Klein–Gordon levels of a spinless particle in the soft-core Coulomb potential, from both sides

In the continuum in three dimensions (ħ = c = 1, unit mass), (E − V)²ψ = (1 − ∇²)ψ with V = −0.4/√(r² + 4). Bound the lowest positive E for ℓ = 0, ℓ = 1 and ℓ = 2. Errors are relative to the binding energy 1 − E.

Bounds are rounded outwards (lower ones down, upper ones up). Errors come from the printed numbers.

In each sector, and for any φ(r), completing a square gives 1 − ∇² ≥ M = 1 + φ′ + (2ℓ + 2)φ/r − φ². A solution needs (E − V)² ≥ M somewhere, and V ≤ 0, so E ≥ inf L with L = V + √M. From above, a trial energy E < 1 is at or above the level once ⟨(E − V)²⟩ ≥ 1 + ⟨p²⟩ in some state, so any reduced radial function u gives E ≤ ⟨V⟩ + √(1 + ⟨p²⟩ − ⟨V²⟩ + ⟨V⟩²). From a simple start, and with coefficients from convex optimization, each step adds the term that does best and can be rounded and proved in interval arithmetic, with near ties going to the shorter formula. A few of the others, picked by rank, are compared with it, using unrounded and uncertified optima. The tables give L at a few radii, the lower bound's error, and the time to round and prove it. Errors are measured from the middle of a validated node count's interval.

Take ℓ = 0. As V ≥ −0.4/r, N = ½ + √(0.25 − 0.16) ≈ 0.800000 gives E ≥ N/√(N² + 0.16) ≥ 0.8944 (114%).
1. With φ = 0.28, M = 0.56/r + 0.9216 and L ≥ 0.9407, tightest at r ≈ 3.7.
2. Adding e^(−0.5r) removes 92% of the error. That gain would be 80% as large with r/√(25 + r²) and 40% with 1/(5 + r). With φ = 0.27 − 0.27e^(−0.5r), M = 0.54/r + 0.9271 − 0.54e^(−0.5r)/r + 0.2808e^(−0.5r) − 0.0729e^(−r) and L ≥ 0.94981, tightest at r ≈ 5.3.
3. Adding r e^(−0.2r) removes 60% of the error. That gain would be 89% as large with r/(25 + r²) and 49% with e^(−0.2r). With φ = 0.3039 − 0.303e^(−0.5r) − 0.0153r e^(−0.2r), M = 0.6078/r + 0.90764479 − 0.0459e^(−0.2r) + 0.01235934r e^(−0.2r) − 0.00023409r²e^(−0.4r) − 0.606e^(−0.5r)/r + 0.3356634e^(−0.5r) − 0.0092718r e^(−0.7r) − 0.091809e^(−r) and L ≥ 0.95031, tightest at r ≈ 2.2, 5.7 and 26.
A node count gives 0.95064559 < E < 0.95064560.
step | L(1) | L(2.7) | L(5.2) | L(8.7) | L(10) | error | time
1 | 1.0383 | 0.9435 | 0.9427 | 0.9482 | 0.9495 | 20% | 20 ms
2 | 0.95384 | 0.95014 | 0.94981 | 0.95117 | 0.95205 | 1.7% | 70 ms
3 | 0.95491 | 0.95042 | 0.95033 | 0.95069 | 0.95087 | 0.68% | 0.2 s
u = r e^(−0.24r) has ⟨p²⟩ = 36/625 = 0.0576, ⟨V⟩ ≈ −0.076123 and ⟨V²⟩ ≈ 0.007187, so the root is about 1.027720 and E ≤ 0.95160 (1.9%). u = r e^(−0.294√(r² + 9)) has ⟨p²⟩ ≈ 0.06029893, ⟨V⟩ ≈ −0.07846845 and ⟨V²⟩ ≈ 0.00737413, so the root is about 1.02911714 and E ≤ 0.9506487 (0.0063%). The Schrödinger level, near 0.95166 with its rest mass, is too high by about 2.1%.

Take ℓ = 1. As V ≥ −0.4/r, N = ½ + √(2.25 − 0.16) ≈ 1.94568 gives E ≥ N/√(N² + 0.16) ≥ 0.9795 (8.5%).
1. With φ = 0.193, M = 0.772/r + 0.962751 and L ≥ 0.98055, tightest at r ≈ 11.
2. Adding r/√(25 + r²) removes 84% of the error. That gain would be 80% as large with e^(−0.2r). With φ = 0.13 + 0.06325r/√(25 + r²), M = 0.52/r + 0.9831 + 0.31625/√(25 + r²) − 0.016445r/√(25 + r²) − 0.0040005625r²/(25 + r²) − 0.06325r²/(25 + r²)^(3/2) and L ≥ 0.981015, tightest at r ≈ 5.8 and 20.
3. Adding r/√(4 + r²) removes 78% of the error. That gain would be 44% as large with e^(−0.5r). The constant drops out. With φ = 0.038r/√(25 + r²) + 0.1543r/√(4 + r²), M = 1 + 0.7715/√(4 + r²) + 0.19/√(25 + r²) − 0.02380849r²/(4 + r²) − 0.0117268r²/√(100 + 29r² + r⁴) − 0.001444r²/(25 + r²) − 0.1543r²/(4 + r²)^(3/2) − 0.038r²/(25 + r²)^(3/2) and L ≥ 0.981085, tightest at r ≈ 13.
A node count gives 0.981105265 < E < 0.981105266.
step | L(4) | L(7.5) | L(12) | L(19) | L(30) | error | time
1 | 0.98562 | 0.98079 | 0.98057 | 0.98075 | 0.98092 | 2.9% | 30 ms
2 | 0.981445 | 0.981041 | 0.981036 | 0.981016 | 0.981027 | 0.48% | 90 ms
3 | 0.981120 | 0.981104 | 0.981087 | 0.981101 | 0.981147 | 0.11% | 0.1 s
u = r² e^(−0.18r) has ⟨p²⟩ = 0.0324, ⟨V⟩ ≈ −0.0347709 and ⟨V²⟩ ≈ 0.0015172, so the root is about 1.0159192 and E ≤ 0.981149 (0.23%). u = r² e^(−0.191√(r² + 6.25)) has ⟨p²⟩ ≈ 0.034334560, ⟨V⟩ ≈ −0.035767449 and ⟨V²⟩ ≈ 0.001583172, so the root is about 1.016873000 and E ≤ 0.98110556 (0.0016%).

Take ℓ = 2. As V ≥ −0.4/r, N = ½ + √(6.25 − 0.16) ≈ 2.96779 gives E ≥ N/√(N² + 0.16) ≥ 0.99103 (1.5%).
1. With φ = 0.1328, M = 0.7968/r + 0.98236416 and L ≥ 0.99114, tightest at r ≈ 20.
2. Adding r/√(4 + r²) removes 37% of the error. That gain would be 67% as large with r e^(−0.02r). With φ = 0.04 + 0.09275r/√(4 + r²), M = 0.24/r + 0.9984 + 0.64925/√(4 + r²) − 0.00742r/√(4 + r²) − 0.0086025625r²/(4 + r²) − 0.09275r²/(4 + r²)^(3/2) and L ≥ 0.991149, tightest at r ≈ 16 and ∞.
3. Adding r/(400 + r²) removes 87% of the error. That gain would be 97% as large with r e^(−0.05r). The constant drops out. With φ = 0.1325r/√(4 + r²) + 0.0167r/(400 + r²), M = 1 + 0.9275/√(4 + r²) − 0.01755625r²/(4 + r²) − 0.1325r²/(4 + r²)^(3/2) + 0.1169/(400 + r²) − 0.0044255r²/((400 + r²)√(4 + r²)) − 0.03367889r²/(400 + r²)² and L ≥ 0.9911623, tightest at r ≈ 13 and 31.
A node count gives 0.9911642836 < E < 0.9911642837.
step | L(9) | L(16) | L(25) | L(37) | L(50) | error | time
1 | 0.991456 | 0.991148 | 0.991144 | 0.991153 | 0.991156 | 0.27% | 30 ms
2 | 0.991244 | 0.991150 | 0.991160 | 0.991166 | 0.991167 | 0.17% | 80 ms
3 | 0.9911798 | 0.9911631 | 0.9911627 | 0.9911627 | 0.9911647 | 0.022% | 0.1 s
u = r³ e^(−0.13r) has ⟨p²⟩ = 0.0169, ⟨V⟩ ≈ −0.01721950 and ⟨V²⟩ ≈ 0.00035302, so the root is about 1.00838658 and E ≤ 0.9911671 (0.032%). u = r^3.04 e^(−0.134r) has ⟨p²⟩ ≈ 0.0174871944, ⟨V⟩ ≈ −0.0175128703 and ⟨V²⟩ ≈ 0.0003641953, so the root is about 1.0086772029 and E ≤ 0.991164333 (0.00056%).

Without the node counts, the best bounds above put the steps from one of these levels to the next between 0.03043 and 0.03080, and between 0.010056 and 0.010080.